16 free fermions in a polyomino of 13 squares

· · A · ·
· B C D ·
· E F G H
I J K L ·
M · · · ·

A to M are unit squares. Spinless fermions fill the lowest 16 levels λₙ of the continuum −∇² in their union, which has hard walls. Bound each level and the total energy. How sharp is Yang's inequality?

Bounds are rounded outwards (lower ones down, upper ones up). Gaps and percentages come from the printed bounds.

With area 13, the Li–Yau bound on the sum is 2π×16²/13 ≥ 123.7. Cutting the region into rectangles, and freeing each side that isn't entirely wall, lowers every level. A rectangle's levels are π² times the sum of (half-waves/length)² along x and y:

piece | size | hard on | levels/π²
A | 1×1 | left, right, top | 1 + (1/2)² = 5/4; too high: 1 + (3/2)² = 13/4
BCDEFGJKL | 3×3 | bottom | 0 + (1/6)² = 1/36; (1/3)² + (1/6)² = 5/36; 0 + (1/2)² = 1/4; (1/3)² + (1/2)² = 13/36; (2/3)² + (1/6)² = 17/36; 0 + (5/6)² = 25/36; (2/3)² + (1/2)² = 25/36; (1/3)² + (5/6)² = 29/36; 1 + (1/6)² = 37/36; (2/3)² + (5/6)² = 41/36; 1 + (1/2)² = 5/4; 0 + (7/6)² = 49/36; too high: (1/3)² + (7/6)² = 53/36
H | 1×1 | right, bottom, top | (1/2)² + 1 = 5/4; too high: (3/2)² + 1 = 13/4
IM | 1×2 | left, bottom, top | (1/2)² + (1/2)² = 1/2; (1/2)² + 1 = 5/4; too high: (1/2)² + (3/2)² = 5/2

Hard partitions raise every level:

piece | size | levels/π²
A, H | 1×1 | 1 + 1 = 2; too high: 1 + 2² = 5
BCDEFGJKL | 3×3 | (1/3)² + (1/3)² = 2/9; (1/3)² + (2/3)² = 5/9; (2/3)² + (1/3)² = 5/9; (2/3)² + (2/3)² = 8/9; (1/3)² + 1 = 10/9; 1 + (1/3)² = 10/9; (2/3)² + 1 = 13/9; 1 + (2/3)² = 13/9; (1/3)² + (4/3)² = 17/9; (4/3)² + (1/3)² = 17/9; 1 + 1 = 2; (2/3)² + (4/3)² = 20/9; (4/3)² + (2/3)² = 20/9; too high: 1 + (4/3)² = 25/9
IM | 1×2 | 1 + (1/2)² = 5/4; 1 + 1 = 2; too high: 1 + (3/2)² = 13/4

Crouzeix–Raviart levels μₙ on triangles of diameter at most h give 1/λₙ ≤ 1/μₙ + (0.1893h)² (Liu). This proves λ₁₈ ≥ 23.8, which lets the Lehmann–Goerisch method turn 17 piecewise polynomial Ritz functions into lower bounds. Level by level, there are four lower bounds and two upper ones:

n | ≥ cut | ≥ enclosing 5×5 box | ≥ Liu | ≥ Lehmann | ≤ Ritz | ≤ partitioned
1 | 0.27 | 0.78 | 1.99 | 2.01389 | 2.01391 | 2.20
2 | 1.37 | 1.97 | 4.89 | 4.94671 | 4.94674 | 5.49
3 | 2.46 | 1.97 | 5.00 | 5.05710 | 5.05712 | 5.49
4 | 3.56 | 3.15 | 7.96 | 8.08427 | 8.08431 | 8.78
5 | 4.66 | 3.94 | 9.05 | 9.18404 | 9.18410 | 10.97
6 | 4.93 | 3.94 | 9.35 | 9.49146 | 9.49151 | 10.97
7 | 6.85 | 5.13 | 10.43 | 10.59776 | 10.59783 | 12.34
8 | 6.85 | 5.13 | 12.82 | 12.99313 | 12.99321 | 14.26
9 | 7.95 | 6.71 | 13.30 | 13.50350 | 13.50358 | 14.26
10 | 10.14 | 6.71 | 13.81 | 14.02083 | 14.02092 | 18.65
11 | 11.24 | 7.10 | 14.89 | 15.13228 | 15.13242 | 18.65
12 | 12.33 | 7.89 | 16.81 | 17.09723 | 17.09735 | 19.74
13 | 12.33 | 7.89 | 18.54 | 18.83141 | 18.83208 | 19.74
14 | 12.33 | 9.86 | 18.56 | 18.86893 | 18.86937 | 19.74
15 | 12.33 | 9.86 | 19.35 | 19.73918 | 19.73922 | 19.74
16 | 13.43 | 10.26 | 20.54 | 21.02187 | 21.02354 | 21.94

Below, bracketing sums the cut and partitioned columns, and the finer Liu row and the last row sum theirs. The other rows are separate runs. Rows with a polynomial degree use Lehmann–Goerisch and Ritz, on meshes that are plain or graded towards the re-entrant corners. Liu's totals are compared with the last upper bound.

method | size | total ≥ | total ≤ | gap/upper | time
bracketing | 4 and 4 pieces | 123 | 223 | 45% | –
Liu, h = 0.50 | 292 edges | 162.3 | – | 19% | 40 ms
Liu, h = 0.13 | 4912 edges | 197.2 | – | 1.7% | 0.7 s
degree 2 | 85 functions | no bound, as Ritz value 17 is 24.88 | 218.8 | – | 8 ms
degree 3 | 205 functions | 195.5 | 202.0 | 3.2% | 30 ms
degree 3, graded | 817 functions | 199.1 | 201.0 | 0.95% | 90 ms
degree 5, graded | 4081 functions | 200.5835 | 200.5873 | 0.0019% | 0.5 s

In the plane, Yang's second inequality limits each level to three times the mean of those before it. For n = 2 to 16, the Ritz values make that at most 6.05, 10.5, 12.1, 15.1, 17.6, 19.4, 21.2, 23.4, 25.3, 27.0, 28.7, 30.6, 32.6, 34.3, 36.0. It comes closest at n = 2, where Lehmann's bound is 82% of the limit.